Rydberg blockade on an 11-site fragment of the body-centred cubic lattice, at detuning Δ = 3

Among 11 atoms, the blockaded pairs are 1–3, 1–4, 1–5, 2–4, 2–5, 3–6, 3–7, 4–7, 5–7, 6–8, 6–9, 7–8, 7–9, 7–10, 8–11, 9–11. No such pair may be doubly excited. In units of half the Rabi frequency, H = −Σ σˣᵢ − Δk on the allowed configurations, where k counts excited atoms and Δ = 3. Bound the lowest energy E₀.

Bounds, including those on Hψ/ψ, ⟨k⟩ and the cliques' levels, are rounded outwards (lower ones down, upper ones up) unless marked ≈. Widths come from the printed bounds.

Keeping the blockade only inside the cliques {1,4}, {2,5}, {3,6}, {7,10}, {8,11}, {9} enlarges the space, which can only lower the energy. Each clique is then a superatom whose drive grows as √size, with lowest level −(3 + √(9 + 4×2))/2 > −3.562 and −(3 + √(9 + 4×1))/2 > −3.303, so E₀ ≥ −5×3.562 − 3.303 = −21.113.

Off-diagonal elements are ≤ 0, so E₀ ≥ min Hψ/ψ for any ψ > 0 (Barta). The N(k) configurations with k excitations leave at most F(k) atoms free to be excited. Take ψ = 1.9ᵏ. Then Hψ/ψ (last column) is lowest for an excited set that leaves the most free:
k | N | such a set | its free atoms | F | −k/1.9 − 3k − 1.9F ≥
0 | 1 | {} | {1…11} | 11 | −20.9
1 | 11 | {10} | {1…6,8,9,11} | 9 | −20.63
2 | 39 | {1,2} | {6…11} | 6 | −18.46
3 | 59 | {4,5,10} | {3,6,8,9,11} | 5 | −20.08
4 | 41 | {3,4,5,10} | {8,9,11} | 3 | −19.81
5 | 12 | {3,4,5,8,9} | {10} | 1 | −19.54
6 | 1 | {3,4,5,8,9,10} | {} | 0 | −21.16
So this ψ gives E₀ ≥ −21.16. From above, ψ = 5.3ᵏ weights the rows by N×28.09ᵏ, mostly k = 4 (3.5%), k = 5 (28.8%) and k = 6 (67.5%). The unrounded weights give ⟨k⟩ ≥ 5.636, so E₀ ≤ −(3 + 2/5.3)⟨k⟩ ≤ −19.03.

Now let ψ be any function of k. Barta gives E₀ ≥ −20.19 if every ratio r(k) = ψ(k+1)/ψ(k) has F(k)r(k) ≤ 20.19 − 3k − k/r(k−1). Rounding each down:
  r(0) = 20.19/11 → 1.835
  r(1) = (20.19 − 3 − 1/1.835)/9 → 1.849
  r(2) = (20.19 − 6 − 2/1.849)/6 → 2.184
  r(3) = (20.19 − 9 − 3/2.184)/5 → 1.963
  r(4) = (20.19 − 12 − 4/1.963)/3 → 2.05
  r(5) = (20.19 − 15 − 5/2.05)/1 → 2.75
and finally 20.19 − 18 − 6/2.75 ≈ 0.0082 ≥ 0. This is a tridiagonal eigenproblem with squared off-diagonals (k+1)F(k) = 11, 18, 18, 20, 15, 6. Rayleigh's upper bound replaces F(k) by its mean (k+1)N(k+1)/N(k), giving 11, 2²×39/11 ≈ 14.2, 3²×59/39 ≈ 13.6, 4²×41/59 ≈ 11.1, 5²×12/41 ≈ 7.32, 6²×1/12 ≈ 3.00.

Or each excited atom brings its own factor:
atoms | neighbours | factor | true occupation ≈
10 | 10: {7} | 2.6 | 0.92
2, 11 | 2: {4,5} | 0.94 | 0.001
1, 6 | 1: {3,4,5} | 0.94 | <0.0001
3 | 3: {1,6,7} | 2.6 | 0.92
4, 5, 8, 9 | 4: {1,2,7} | 2.6 | 0.91
7 | 7: {3,4,5,8,9,10} | 0.94 | <0.0001
Of the 164 configurations, none is worse than the first of these three:
  {1,2,6,7,11} excited, none free: −15 − 5/0.94 ≥ −20.320
  {3,4,5,8,9,10} excited, none free: −18 − 6/2.6 ≥ −20.308
  none excited, all free: −5×0.94 − 6×2.6 ≥ −20.300
So E₀ ≥ −20.320, against −21.16 with one factor.

Barta's and Rayleigh's bounds, each optimized separately, with parameters counted after symmetry and widths relative to the 1.82099 that driving provably gains below −18:
  ψ(k), from the two tridiagonal eigenvalues (6 parameters): [−20.1856, −19.0672], 61%
  a factor per excited atom (6 parameters): [−20.3080, −19.8208], 27%
  × a function of k (11 parameters): [−19.9191, −19.8208], 5.4%
  × a factor per free atom (16 parameters): [−19.8222, −19.8209], 0.071%
  × second-neighbour pair factors (24 parameters): [−19.82130, −19.82099], 0.017%
  eigenvector (all 164 configurations): [−19.82100, −19.82099]

With 24 parameters, the ψ found by minimizing ⟨H⟩ has min Hψ/ψ ≈ −70.93, while Barta's best ψ has ⟨H⟩ ≈ −19.820979.

Eigenvectors also give E₀ ≥ −18.4572 at Δ = 2.75 and −21.2015 at 3.25. By concavity in Δ, the ground state's ⟨k⟩ lies between 4(19.82099 − 18.4572) = 5.45516 and 4(21.2015 − 19.82099) = 5.52204. So a measurement finds the one maximum independent set with probability ≥ ⟨k⟩ − 5 ≥ 0.45516 (numerically 0.59).